Band bottom of a hexagonal array of quantum dots with plane group p3

A particle in the infinite continuum has H = −∇²/(4π²) + V. The cell is spanned by two unit vectors 120° apart. With centres in fractional coordinates, V = −0.6 in discs of radius 0.2 centred at (0.1, 0.35), (1/4, 0.9) and (0.65, 3/4); and V = 0 elsewhere. Bound its least energy E₀.

Bounds are rounded outwards (lower ones down, upper ones up), and each term in a sum's upper bound is rounded up. Percentage widths come from the printed numbers.

The discs fill f = 3×π×0.2²/(√3/2) ≈ 0.435312 of the cell. So ⟨V⟩ ≈ −0.261187, its variance is σ² ≈ 0.08849, and −0.6 ≤ E₀ ≤ −0.2611. Wave vectors are listed in the reciprocal basis, so exp(2πi G·r) is periodic for integers G = (h, j), and |G|² = (4/3)[h² + hj + j²]. The ground state is periodic, and every wave but the constant has kinetic energy t = |G|² ≥ 4/3. Temple's bound is ⟨V⟩ − σ²/(4/3 − 0.6 − ⟨V⟩) ≥ −0.3502. Capping all those t at 4/3 lowers H to 4/3 + V minus 4/3 times the projector on the constant. So E is a lower bound if 4/3 + V − E is positive, with harmonic mean at least 4/3. At E = −0.3281 that mean is 1/(0.435312/(4/3 − 0.2719) + 0.564688/(4/3 + 0.3281)) ≈ 1.33334.

The Fourier coefficients are V(G) = V f F S, where F = 2J₁(x)/x at x = 2π|G| × radius, and S is the mean of exp(−2πi G·r) over the centres. Let w sum |V(G)|² over a set of equivalent G, so that by Parseval the w total σ². Off the constant, H ≥ t − 0.6, so by the Schur complement any E below 11/15 with Σ w/(t − 0.6 − E) ≤ ⟨V⟩ − E is a lower bound. Try E = −0.2905, with F and w calculated from unrounded values:

G | count | t | x | F | S | w | w/(t − 0.3095) ≤
(1, 0) | 6 | 4/3 | 1.45 | 0.759 | 0.074 − 0.260i | 0.017168 | 0.01677
(1, 1) | 6 | 4 | 2.51 | 0.393 | −0.391 − 0.569i | 0.03008 | 0.00816
(2, 0) | 6 | 16/3 | 2.90 | 0.258 | −0.333 − 0.634i | 0.01400 | 0.00279
(1, 2) | 6 | 28/3 | 3.84 | −0.002 | 0.616 − 0.056i | 3.75×10⁻⁷ | 0.00001
(2, 1) | 6 | 28/3 | 3.84 | −0.002 | −0.270 − 0.196i | 1.09×10⁻⁷ | 0.00001
(3, 0) | 6 | 12 | 4.35 | −0.087 | 0.214 + 0.119i | 0.000185 | 0.00002
(2, 2) | 6 | 16 | 5.03 | −0.131 | 0.270 + 0.196i | 0.000786 | 0.00006
(1, 3) | 6 | 52/3 | 5.23 | −0.132 | 0.783 + 0.029i | 0.00435 | 0.00026
(3, 1) | 6 | 52/3 | 5.23 | −0.132 | −0.495 + 0.856i | 0.006943 | 0.00041

The remaining 0.0150, or 17% of σ², has t ≥ 64/3 and adds at most 0.00072. The total, 0.02921, is under ⟨V⟩ − E ≥ 0.02931, so E₀ ≥ −0.2905, which beats −0.3281.

In real space, cut out a disc of radius 0.246 around each dot, with a free (Neumann) wall, which can only lower the energy. These don't overlap, and H ≥ 0 between them. At E = −0.4037 the radial solution J₀(qr) has q ≈ 2.7838, no node, and u′/u ≈ −0.8066 at r = 0.2. The outer solution, with decay rate 3.9922 and no slope at the wall, has the lower value −0.8074 there. Joined, they make a positive u with Hu ≥ Eu, so E₀ ≥ −0.4037, which is no better than −0.2905.

Now keep all waves below t = Λ, and write [g] for a function's matrix in them. Schur's bound subtracts ([V²] − [V]²)/(Λ − 0.6 − E) from [V]. Capping the kinetic energy at Λ replaces [V] by [1/(Λ + V − E)]⁻¹ − Λ + E, since a positive g is at least [1/g]⁻¹. Either way, E is a lower bound if t plus that matrix has no eigenvalue below E.

waves | Λ | Ritz (upper) | Schur | capped | width/(⟨V⟩ − E₀) | time
1 | 4/3 | −0.261 | −0.344 | −0.329 | 290% | 2 ms
7 | 4 | −0.272 | −0.294 | −0.292 | 85% | 2 ms
19 | 28/3 | −0.2836 | −0.2868 | −0.2868 | 14% | 3 ms
73 | 28 | −0.28446 | −0.28500 | −0.28499 | 2.3% | 12 ms
199 | 76 | −0.28457 | −0.28471 | −0.28471 | 0.60% | 0.1 s
595 | 676/3 | −0.284614 | −0.284639 | −0.284639 | 0.11% | 1.8 s

So −0.284639 ≤ E₀ ≤ −0.284614. From 73 waves on, the width falls about as Λ^−1.5. The Ritz state has kinetic energy 0.023, and 51% of its weight in the discs, which fill 44%.

Second-order perturbation theory has Σw/t ≈ 0.01288 + 0.00752 + 0.00263 + 4×10⁻⁸ + 1×10⁻⁸ + 0.00002 + 0.00005 + 0.00025 + 0.00040, plus at most 0.00071. Its energy, in [−0.2857, −0.2849], is provably too low.

At other strengths:

V scaled by | ⟨V⟩ | capped, one wave | E₀ from 199 waves
−1 | 0.2612 | 0.2010 | [0.23703, 0.23716]
0.25 | −0.0653 | −0.0695 | [−0.06680, −0.06678]
1 | −0.2612 | −0.3281 | [−0.28471, −0.28457]
4 | −1.0447 | −1.8285 | [−1.3817, −1.3797]